# Ruling out fractional charges with products of consecutive integers: 8 electrons in 7 orbitals of uracil with its O1–C2 bond stretched to 1.40 Å

Uracil (C₄H₄N₂O₂, SMILES O=c1cc[nH]c(=O)[nH]1, with its heavy atoms numbered from the left), with its O1–C2 bond stretched from 1.21 to 1.40 Å. It lies in the xy plane. Bond lengths in Å: C3–C4 1.34. We keep 8 electrons in 7 atom-centred combinations of RHF/6-31G orbitals, and freeze the other 50. They are 1 = sp(O1→C2), 2 = sp(C2→O1), 3 = pz(O1), 4 = pz(C2), 5 = p(O1), 6 = pz(C3), 7 = pz(C4). Only h_pp and the Coulomb integrals (pp|qq) are kept, with the mean field of the other repulsion integrals included in h.

H = Σ h_pq E_pq + ½ Σ (pq|rs) (E_pq E_rs − δ_qr E_ps), where E_pq = a†_p↑ a_q↑ + a†_p↓ a_q↓. It is defined by these rounded integrals, in units of 5 millihartree, with h_pq = h_qp and (pq|rs) = (qp|rs) = (rs|pq). Any others are zero.
h11 = −913, h22 = −680, h33 = −802, h44 = −557, h55 = −797, h66 = −421, h77 = −318
(11|11) = 203, (11|22) = 106, (11|33) = 154, (11|44) = 75, (11|55) = 151, (11|66) = 43, (11|77) = 29, (22|22) = 160, (22|33) = 84, (22|44) = 121, (22|55) = 85, (22|66) = 58, (22|77) = 38, (33|33) = 155, (33|44) = 65, (33|55) = 136, (33|66) = 39, (33|77) = 28, (44|44) = 121, (44|55) = 65, (44|66) = 61, (44|77) = 41, (55|55) = 148, (55|66) = 41, (55|77) = 28, (66|66) = 121, (66|77) = 65, (77|77) = 120

Proved bounds with decimals are rounded down, and the gaps between bounds come from the printed numbers. Means, estimates and other approximate numbers below are rounded one at a time, so a list of them can miss its exact total in the last digit, and one that shows as zero may just be small. The bounds and gains that are used to compare choices come from unrounded coefficients, so a proof with rounded ones can differ from them. Choices that are combined are tuned again together, so their gains do not simply add.

With no hopping, H depends only on the occupations n_p, which are 0, 1 or 2 and add up to 8:
H = Σ h_pp n_p + ½ Σ (pp|pp) n_p (n_p − 1) + Σ_{p<q} (pp|qq) n_p n_q.
Its lowest value E belongs to the best way of assigning whole electrons to the atoms' orbitals. Finding that is hard in general, and a lower bound that is to stay tight as a real molecule's bonds are pulled apart has to solve a problem of this type. The aim is to prove which assignment is best without listing them all.

## Letting the occupations be any real numbers

Eliminate n7 with the total, and complete the square in each of the others. The weights are all positive, and the constant that is left gives E ≥ −3150.22. All the squares vanish when every orbital has the same potential, as in electronegativity equalization, which happens at
n ≈ (1.63, 1.04, 1.36, 0.50, 1.58, 1.07, 0.83).

## A good assignment

Rounding these so as to keep their total gives the occupations 2110211, with the energy −3130. Now try moving one electron at a time.
From 2110211, the best moves change the energy by 6 for 1 → 3, 8 for 2 → 4, 5 for 5 → 3 and 3 for 5 → 4. None of them lowers it, so E ≤ −3130.

## Using that they are integers

Any sum q of occupations, with signs, is an integer, so (q − k)(q − k − 1) ≥ 0 for every integer k. Products of any two of the n_p and 2 − n_p are nonnegative too. We may subtract positive multiples of these from H, so long as its quadratic part stays positive, and complete the squares again. A product can help only if it is negative where the bound is now reached. And if the proof is to be exact, the product must be zero for the best assignment.

So in each round we use the unrounded occupations to evaluate (q − k)(q − k − 1) for every short sum q, with the k that makes it lowest, and every product of two of the n_p and 2 − n_p. Each table below has up to ten of the negative ones, picked to favour those that are short, strongly negative, and zero for our assignment. Rounding their tuned multiples can make the quadratic part negative, so we try five choices of safety margin and number of decimals, and keep the first whose bound rounds up to the highest integer.

## Round 1

With sums of up to four occupations, there are 560 products to choose from.

| product | its value there | gain, if it alone is added (computed) |
| --- | --- | --- |
| (n1 − 1)(n1 − 2) | −0.23 | 2.6 |
| (n3 − 1)(n3 − 2) | −0.23 | 1.6 |
| (n5 − 1)(n5 − 2) | −0.24 | 2.1 |
| n4 (n4 − 1) | −0.25 | 3.3 |
| n7 (n7 − 1) | −0.14 | 1.4 |
| (n1 + n7 − 2)(n1 + n7 − 3) | −0.25 | 2.7 |
| (n2 + n4 − 1)(n2 + n4 − 2) | −0.25 | 8.2 |
| (n3 + n6 − 2)(n3 + n6 − 3) | −0.25 | 1.7 |
| (n4 + n6 − 1)(n4 + n6 − 2) | −0.24 | 2.4 |
| (n5 + n7 − 2)(n5 + n7 − 3) | −0.24 | 1.6 |

Each of these is zero for 2110211.

Tuning all the multiples together, and leaving out those that add little, subtract
11.6(n1 − 1)(n1 − 2) + 3.9(n3 − 1)(n3 − 2) + 7.9(n5 − 1)(n5 − 2) + 11.8 n7 (n7 − 1) + 34.2(n2 + n4 − 1)(n2 + n4 − 2) + 6.6(n4 + n6 − 1)(n4 + n6 − 2)
Completing the squares exactly then gives E ≥ −3133.96.

## Round 2

With the best multiples the quadratic part becomes flat in some directions, so the bound is now reached on a whole line or plane, and what matters is a product's mean over a distribution there. The distribution that the products so far can't rule out has means and variances of about
(1.98, 0.91, 1.01, 0.47, 1.60, 1.04, 0.97) and (0.02, 0.01, 0.01, 0.34, 0.24, 0.01, 0.03).

| product | its mean there | gain, if it alone is added (computed) |
| --- | --- | --- |
| n2 (n2 − 1) | −0.07 | 0.1 |
| (n1 + n5 − 3)(n1 + n5 − 4) | −0.11 | 0.1 |
| (n5 − n7)(n5 − n7 − 1) | −0.12 | 0.3 |
| (n1 + n3 + n5 − 4)(n1 + n3 + n5 − 5) | −0.18 | 3.7 |
| (n1 + n5 − n6 − 2)(n1 + n5 − n6 − 3) | −0.17 | 0.3 |
| (n1 + n5 − n7 − 2)(n1 + n5 − n7 − 3) | −0.20 | 0.7 |
| (n3 + n5 − n7 − 1)(n3 + n5 − n7 − 2) | −0.18 | 0.3 |
| (n5 − n6 − n7 + 1)(n5 − n6 − n7) | −0.18 | 0.3 |
| (n1 + n3 + n5 − n6 − 3)(n1 + n3 + n5 − n6 − 4) | −0.22 | 2.4 |
| (n1 + n3 + n5 − n7 − 3)(n1 + n3 + n5 − n7 − 4) | −0.23 | 2.3 |

Each of these is zero for 2110211.

Tuning all the multiples together, and leaving out those that add little, subtract in all
12(n1 − 1)(n1 − 2) + 6(n3 − 1)(n3 − 2) + 4(n5 − 1)(n5 − 2) + 10 n7 (n7 − 1) + 18(n2 + n4 − 1)(n2 + n4 − 2) + 8(n4 + n6 − 1)(n4 + n6 − 2) + 3 n2 (n2 − 1) + 35(n1 + n3 + n5 − 4)(n1 + n3 + n5 − 5)
Completing the squares exactly then gives E ≥ −3130.17.

## Result

Every assignment has an integer energy, so the bound can be rounded up. That proves that E = −3130 exactly for this Hamiltonian, and that no assignment is better than 2110211. Letting the occupations be any real numbers made the first bound too low by about 101 millihartree.

# The same method for 8 electrons in 7 orbitals of uracil with its O1–C2 bond stretched to 1.65 Å

Uracil (C₄H₄N₂O₂, SMILES O=c1cc[nH]c(=O)[nH]1, with its heavy atoms numbered from the left), with its O1–C2 bond stretched from 1.21 to 1.65 Å. It lies in the xy plane. Bond lengths in Å: C3–C4 1.34. We keep 8 electrons in 7 atom-centred combinations of RHF/6-31G orbitals, and freeze the other 50. They are 1 = p(O1→C2), 2 = sp(C2→O1), 3 = pz(O1), 4 = p(O1), 5 = pz(C3), 6 = pz(C4), 7 = pz(C2). Only h_pp and the Coulomb integrals (pp|qq) are kept, with the mean field of the other repulsion integrals included in h.

H = Σ h_pq E_pq + ½ Σ (pq|rs) (E_pq E_rs − δ_qr E_ps), where E_pq = a†_p↑ a_q↑ + a†_p↓ a_q↓. It is defined by these rounded integrals, in units of 5 millihartree, with h_pq = h_qp and (pq|rs) = (qp|rs) = (rs|pq). Any others are zero.
h11 = −830, h22 = −630, h33 = −770, h44 = −767, h55 = −404, h66 = −307, h77 = −513
(11|11) = 178, (11|22) = 87, (11|33) = 147, (11|44) = 145, (11|55) = 39, (11|66) = 27, (11|77) = 63, (22|22) = 153, (22|33) = 74, (22|44) = 75, (22|55) = 57, (22|66) = 37, (22|77) = 115, (33|33) = 153, (33|44) = 136, (33|55) = 37, (33|66) = 26, (33|77) = 57, (44|44) = 149, (44|55) = 37, (44|66) = 26, (44|77) = 57, (55|55) = 121, (55|66) = 65, (55|77) = 60, (66|66) = 119, (66|77) = 41, (77|77) = 117

With no hopping, H depends only on the occupations n_p, which are 0, 1 or 2 and add up to 8:
H = Σ h_pp n_p + ½ Σ (pp|pp) n_p (n_p − 1) + Σ_{p<q} (pp|qq) n_p n_q.
Its lowest value E belongs to the best way of assigning whole electrons to the atoms' orbitals.

## Letting the occupations be any real numbers

Eliminate n7 with the total, and complete the square in each of the others. The weights are all positive, and the constant that is left gives E ≥ −2983.57. All the squares vanish when every orbital has the same potential, as in electronegativity equalization, which happens at
n ≈ (1.41, 1.44, 1.44, 1.61, 1.05, 0.82, 0.23).

## A good assignment

Rounding these so as to keep their total gives the occupations 1122110, with the energy −2953. Now try moving one electron at a time.
From 1122110, the best moves change the energy by −1 for 3 → 1, −11 for 3 → 2, −2 for 3 → 7 and −10 for 4 → 2. Take 3 → 2.
From 1212110, the best moves change the energy by 10 for 2 → 1, 9 for 2 → 7, 4 for 4 → 1 and 1 for 4 → 3. None of them lowers it, so E ≤ −2964.

## Round 1

With sums of up to four occupations, there are 560 products to choose from.

| product | its value there | gain, if it alone is added (computed) |
| --- | --- | --- |
| (n1 − 1)(n1 − 2) | −0.24 | 2.4 |
| (n2 − 1)(n2 − 2) | −0.25 | 3.4 |
| (n3 − 1)(n3 − 2) | −0.25 | 2.3 |
| (n4 − 1)(n4 − 2) | −0.24 | 1.7 |
| n6 (n6 − 1) | −0.15 | 1.5 |
| n7 (n7 − 1) | −0.17 | 0.7 |
| (n1 + n5 − 2)(n1 + n5 − 3) | −0.25 | 2.2 |
| (n2 + n5 − 2)(n2 + n5 − 3) | −0.25 | 2.8 |
| (n3 + n5 − 2)(n3 + n5 − 3) | −0.25 | 2.2 |
| (n4 + n6 − 2)(n4 + n6 − 3) | −0.25 | 1.8 |

Each of these is zero for 1212110.

Tuning all the multiples together, and leaving out those that add little, subtract
9(n1 − 1)(n1 − 2) + 15(n2 − 1)(n2 − 2) + 6(n3 − 1)(n3 − 2) + 5(n4 − 1)(n4 − 2) + 18 n6 (n6 − 1)
Completing the squares exactly then gives E ≥ −2973.98.

## Round 2

With the best multiples the quadratic part becomes flat in some directions, so the bound is now reached on a whole line or plane, and what matters is a product's mean over a distribution there. The distribution that the products so far can't rule out has means and variances of about
(1.37, 1.24, 1.11, 1.99, 0.93, 1.00, 0.36) and (0.23, 0.18, 0.10, 0.01, 0.00, 0.00, 0.14).

| product | its mean there | gain, if it alone is added (computed) |
| --- | --- | --- |
| n7 (n7 − 1) | −0.09 | 0.0 |
| (n1 + n2 − 2)(n1 + n2 − 3) | −0.23 | 0.6 |
| (n1 + n3 − 2)(n1 + n3 − 3) | −0.22 | 0.4 |
| (n2 + n7 − 1)(n2 + n7 − 2) | −0.24 | 5.1 |
| (n3 + n7 − 1)(n3 + n7 − 2) | −0.25 | 0.5 |
| (n1 + n2 + n5 − 3)(n1 + n2 + n5 − 4) | −0.25 | 0.6 |
| (n1 + n3 + n4 − 4)(n1 + n3 + n4 − 5) | −0.25 | 9.5 |
| (n2 + n5 + n7 − 2)(n2 + n5 + n7 − 3) | −0.25 | 4.9 |
| (n3 + n4 + n7 − 3)(n3 + n4 + n7 − 4) | −0.25 | 0.6 |
| (n3 + n6 + n7 − 2)(n3 + n6 + n7 − 3) | −0.25 | 0.5 |

Each of these is zero for 1212110.

Tuning all the multiples together, and leaving out those that add little, subtract in all
7(n1 − 1)(n1 − 2) + 10(n2 − 1)(n2 − 2) + 7(n3 − 1)(n3 − 2) + 7(n4 − 1)(n4 − 2) + 11 n6 (n6 − 1) + 8(n2 + n7 − 1)(n2 + n7 − 2) + 42(n1 + n3 + n4 − 4)(n1 + n3 + n4 − 5)
Completing the squares exactly then gives E ≥ −2964.23.

## Result

Every assignment has an integer energy, so the bound can be rounded up. That proves that E = −2964 exactly for this Hamiltonian, and that no assignment is better than 1212110. Letting the occupations be any real numbers made the first bound too low by about 98 millihartree.